¹⁶N in the p1/2–s1/2–d5/2 shell model with a Gaussian force, spin 2

¹⁶N is modelled as one proton and three neutrons outside an inert ¹²C core, in the finite basis of the orbits 0p1/2, 1s1/2 and 0d5/2 at ε = 0, 3.1 and 3.9 MeV. They interact only through the force v exp(−r₁₂²/b²), for oscillator orbitals of length b, with v = −30, −30, 0 and 0 MeV in triplet-even, singlet-even, triplet-odd and singlet-odd states. Bound E, the lowest of the 43 levels with spin I = 2 and either parity.

After allowing for any numerical error, bounds are rounded outwards (lower ones down, upper ones up). Gaps come from the printed numbers, and each set of other percentages is rounded to sum to 100%, counting any unlisted rest.

Diagonal elements of the interaction V, in MeV:
p1/2–p1/2, J = 0, 1: −1.71, −2.57
p1/2–s1/2, J = 0, 1: −2.89, −1.92 (T = 0) and 0, −0.96 (T = 1)
p1/2–d5/2, J = 2, 3: −2.52, −2.14 (T = 0) and −0.09, −1.50 (T = 1)
s1/2–s1/2, J = 0, 1: −2.44, −2.44
s1/2–d5/2, J = 2, 3: −0.93, −2.32 (T = 0) and −1.39, 0 (T = 1)
d5/2–d5/2, J = 0…5: −2.48, −1.45, −0.89, −1.20, −0.47, −2.35
Between J = 0 pairs in p1/2, s1/2, d5/2, V ≈ [−1.71, −0.39, −1.60; −0.39, −2.44, −0.80; −1.60, −0.80, −2.48].

Average over all determinants of protons (p1/2)¹, neutrons (p1/2)² (s1/2)¹. Pair counts times means of the unrounded V, isospin 0 then 1, are 1.5·(−2.566) + 1.5·(−1.711) for p1/2–p1/2 and 0.5·(−2.165) + 2.5·(−0.722) for p1/2–s1/2. With Σε = 3.1, this centroid, taken without regard to spin, is −6.20.

H is the sum over 6 pairs of V + (ε₁ + ε₂)/3, whose lowest eigenvalues, with their (J, T), are at least −2.870 (0⁺, 1), −2.812 (1⁺, 0), −1.854 (0⁻, 0) and −1.224 (2⁻, 0). So E ≥ 6·(−2.870) ≥ −17.22. By Yang's bound one pair state holds at most 4·18/(2·20) = 9/5 pairs, so filling the multiplets gives E ≥ (27/5)·(−2.870) + (3/5)·(−2.812) ≥ −17.19.

Minimizing ⟨H⟩ over two-body density matrices that obey necessary conditions gives a lower bound. Coupled to good angular momentum, the matrix has 30 entries, with ⟨I²⟩ = 6 (which fixes the spin only on average) and ⟨T²⟩ ≥ 2. D, Q and G require ⟨O†O⟩ ≥ 0 for O = aa, a†a† and a†a, and T1 and T2 require ⟨O†O + OO†⟩ ≥ 0 for a†a†a† and a†a†a, in blocks labelled by the rank, parity and isospin of O. Where a row's optimum clearly violates a block not yet imposed, one is named. The last row gives up isospin averaging, to fix exactly Z = 1 valence proton.
conditions | blocks, largest size | E ≥ | gap | violated eigenvalue | time
D | 16, 3 | −14.17 | 191% | G(1⁺, 0): −0.65 | 20 ms
DQ | 32, 3 | −14.16 | 190% | G(1⁺, 0): −0.62 | 30 ms
DG | 36, 3 | −9.80 | 86% | T2(3/2⁺, 1/2): −0.030 | 40 ms
DQG | 52, 3 | −9.80 | 86% | T2(3/2⁺, 1/2): −0.030 | 50 ms
+T1 | 75, 8 | −9.80 | 86% | T2(3/2⁺, 1/2): −0.030 | 90 ms
+T2 | 102, 24 | −9.37 | 76% | – | 0.2 s
+sharp Z | 110, 48 | −7.24 | 25% | – | 1 s
From above, diagonalization in the better parity sector (68 states, 30 ms) gives −6.18. So −7.24 ≤ E ≤ −6.18 MeV, with the lower bound from the +sharp Z row, whose own certificate isn't printed. Gaps to that upper bound are shares of 4.19 MeV, the depth of V's lowest eigenvalue.

In the trial state, the DQG certificate's squares make up its gap of 3.62 MeV (G 92%, D 8%). Of its 20 G blocks, these matter most. Listed, from unrounded values, are the lowest eigenvalue at the DQ optimum, the MeV lost if the block is dropped, its squares' value in the trial state, and the main transitions in its leading square.
block | eigenvalue | loss | value | transitions
(1⁺, 0) | −0.62 | 1.9 | 2.31 | 41% p1/2→p1/2, 41% d5/2→d5/2, 18% s1/2→s1/2
(2⁻, 0) | −0.08 | 0.72 | 0.19 | 98% d5/2→p1/2
(1⁻, 0) | −0.28 | 0.32 | 0.07 | 95% s1/2→p1/2, 5% p1/2→s1/2
(3⁻, 0) | −0.13 | 0.24 | 0.18 | 93% d5/2→p1/2, 7% p1/2→d5/2
(0⁻, 0) | −0.22 | 0.071 | 0.01 | 99% s1/2→p1/2
(3⁺, 0) | −0.07 | 0.056 | 0.57 | 89% d5/2→d5/2, 7% s1/2→d5/2, 4% d5/2→s1/2

The orbits' occupations (uncertified), and the number of pairs in the fullest J = 0 isotriplet:
optimum | p1/2 | s1/2 | d5/2 | pairs
DQ | 2.73 | 0.29 | 0.98 | 4.00
DQG | 2.98 | 0.20 | 0.82 | 2.23
+T1 | 2.98 | 0.20 | 0.82 | 2.23
+T2 | 3.05 | 0.15 | 0.81 | 2.22
diagonalization | 2.88 | 0.02 | 1.11 | 1.44

With ⟨H⟩ ≤ −6.18 added, the last rung proves that the lowest state has, on average, 2.04 to 3.01 nucleons in p1/2, 0.00 to 1.10 in s1/2 and 0.28 to 1.69 in d5/2.